A ground-state bootstrap for a spin-½ chain with XZX, YIY and X terms

Each site n ∈ ℤ has a spin ½, with Pauli matrices Xₙ, Yₙ, Zₙ, and

H = Σₙ [XₙZₙ₊₁Xₙ₊₂ + YₙYₙ₊₂ − Xₙ].

Without a trial state, bound ⟨XₙZₙ₊₂⟩ and the energy per site, e, in every translation-invariant ground state.

Bounds are rounded outwards (lower ones down, upper ones up). Widths and percentages come from the printed bounds.

A ground state is stationary and no local operator A can lower its energy, so ⟨[H, A]⟩ = 0 and ⟨A†[H, A]⟩ ≥ 0. Here

[H, Xₙ] = 2i(−Yₙ₋₂Zₙ − ZₙYₙ₊₂ + Xₙ₋₁YₙXₙ₊₁),
[H, Yₙ] = 2i(−Zₙ + Xₙ₋₂Zₙ₋₁Zₙ − Xₙ₋₁XₙXₙ₊₁ + ZₙZₙ₊₁Xₙ₊₂),
[H, Zₙ] = 2i(Yₙ + Yₙ₋₂Xₙ + XₙYₙ₊₂ − Xₙ₋₂Zₙ₋₁Yₙ − YₙZₙ₊₁Xₙ₊₂).

A semidefinite program over locally translation-invariant density matrices on four spins gives only ⟨XₙZₙ₊₂⟩ ≥ −1. Each line adds one equation, or the real part of one inequality, rescaled and with its strings translated to the origin. It was picked for its gain and brevity, from up to 12 violated ones tried at that step. Its value at the previous optimum and the program's new bound follow.
- A = 2Y₁Y₂ + iY₁Z₂ + iZ₁Y₂: ⟨8X₁ − 4X₁X₂ + 2X₁Z₂ + 2Z₁X₂ − 2Y₁Y₃ − 7X₁Z₂X₃ − X₁Z₂X₄ − X₁Z₃X₄ + 2X₁X₂Z₃X₄ + 2X₁Z₂X₃X₄⟩ ≥ 4 (was 0.00), and now ⟨XₙZₙ₊₂⟩ ≥ −0.882.
- A = Z₁Y₂: ⟨Y₁Y₂ − Z₁Z₂ + X₁Z₃ + X₁Y₂Y₃ + Y₁X₃Y₄ − X₁Z₂Y₃Y₄ + Z₁Z₂Z₃X₄⟩ = 0 (was −0.57), and now ⟨XₙZₙ₊₂⟩ ≥ −0.834.
- A = X₁Y₂: ⟨X₁X₂ + X₁Z₂ + Z₁Y₂Y₃ + Y₁Z₃Y₄ − X₁Z₂Z₃X₄⟩ = 0 (was 0.42), and now ⟨XₙZₙ₊₂⟩ ≥ −0.819.
- A = Y₁: ⟨Z₁ + X₁X₂X₃ − X₁Z₂Z₃ − Z₁Z₂X₃⟩ = 0 (was −0.10), and now ⟨XₙZₙ₊₂⟩ ≥ −0.816.

Starting afresh from ⟨XₙZₙ₊₂⟩ ≤ 1:
- A = 2Y₁Y₂ + iY₁Z₂ + iZ₁Y₂: ⟨8X₁ − 4X₁X₂ + 2X₁Z₂ + 2Z₁X₂ − 2Y₁Y₃ − 7X₁Z₂X₃ − X₁Z₂X₄ − X₁Z₃X₄ + 2X₁X₂Z₃X₄ + 2X₁Z₂X₃X₄⟩ ≥ 4 (was 0.00), and now ⟨XₙZₙ₊₂⟩ ≤ 0.889.
- A = Z₁Y₂: ⟨Y₁Y₂ − Z₁Z₂ + X₁Z₃ + X₁Y₂Y₃ + Y₁X₃Y₄ − X₁Z₂Y₃Y₄ + Z₁Z₂Z₃X₄⟩ = 0 (was 0.73), and now ⟨XₙZₙ₊₂⟩ ≤ 0.816.
- A = X₁Y₂: ⟨X₁X₂ + X₁Z₂ + Z₁Y₂Y₃ + Y₁Z₃Y₄ − X₁Z₂Z₃X₄⟩ = 0 (was 0.49), and now ⟨XₙZₙ₊₂⟩ ≤ 0.800.
- A = Y₁: ⟨Z₁ + X₁X₂X₃ − X₁Z₂Z₃ − Z₁Z₂X₃⟩ = 0 (was −0.11), and now ⟨XₙZₙ₊₂⟩ ≤ 0.796.

Starting afresh from e ≤ 1.733:
- A = 2Z₁Y₂ + iZ₁Z₂: ⟨5X₁ − 2X₁X₂ + 2X₁Z₂ + 2Z₁X₂ − 6Y₁Y₃ − 8X₁Z₂X₃ + 2Y₁X₂Y₃ + 2Y₁Y₃X₄ + 2X₁Z₂X₃X₄⟩ ≥ 2 (was −15.88), and now e ≤ 0.386.
- A = Z₁ + 2Z₁X₂: ⟨5X₁ + 4X₁X₂ − 18Y₁Y₃ − 6X₁Z₂X₃ − 4Y₁X₂Y₃ − 4Y₁Y₃X₄ − 4X₁Z₂X₃X₄⟩ ≥ 0 (was −10.42), and now e ≤ 0.280.
- A = 2Y₁Y₂ + iY₁Z₂ + iZ₁Y₂: ⟨8X₁ − 4X₁X₂ + 2X₁Z₂ + 2Z₁X₂ − 2Y₁Y₃ − 7X₁Z₂X₃ − X₁Z₂X₄ − X₁Z₃X₄ + 2X₁X₂Z₃X₄ + 2X₁Z₂X₃X₄⟩ ≥ 4 (was −1.54), and now e ≤ 0.044.

The state may be averaged over complex conjugation and over the Pauli strings that commute with H, which settles many equations. With the remaining ones that fit the window (for single strings A within it), and the inequalities of all A on k adjacent spins, the bounds are as follows. Widths are those of e, relative to the estimate |e| ≈ 1.53994 from the trial state below.

spins | k | equations | ⟨XₙZₙ₊₂⟩ | e | width / |e| | time
3 | 1 | 1 | −0.990 to 0.990 | −2.105 to 0.336 | 159% | 0.07 s
4 | 2 | 5 | −0.677 to 0.690 | −1.733 to −0.176 | 101% | 0.2 s
5 | 3 | 22 | −0.314 to 0.312 | −1.576 to −0.918 | 43% | 1 s
6 | 3 | 92 | −0.262 to 0.230 | −1.549 to −0.981 | 37% | 24 s

A matrix-product state of bond dimension 32 has ⟨XₙZₙ₊₂⟩ = −0.2173 and proves e ≤ −1.53994. On five spins:

conditions | ⟨XₙZₙ₊₂⟩
equations only | −0.678 to 0.680
equations, k = 1 | −0.623 to 0.612
equations, k = 2 | −0.491 to 0.501
equations, k = 3 | −0.314 to 0.312
e ≤ −1.53994 only | −0.303 to −0.074
equations, k = 3, e ≤ −1.53994 | −0.245 to −0.128

The interval from commutators, of width 0.626, is 2.7 times wider than the one from the trial energy, of width 0.229. On five spins positivity alone gives e ≥ −1.576, and commutators add nothing to these digits. Without a trial state, the best bounds are −0.262 ≤ ⟨XₙZₙ₊₂⟩ ≤ 0.230 and −1.549 ≤ e ≤ −0.981. They come from the first table's row for six spins. The programs' certificates are not printed.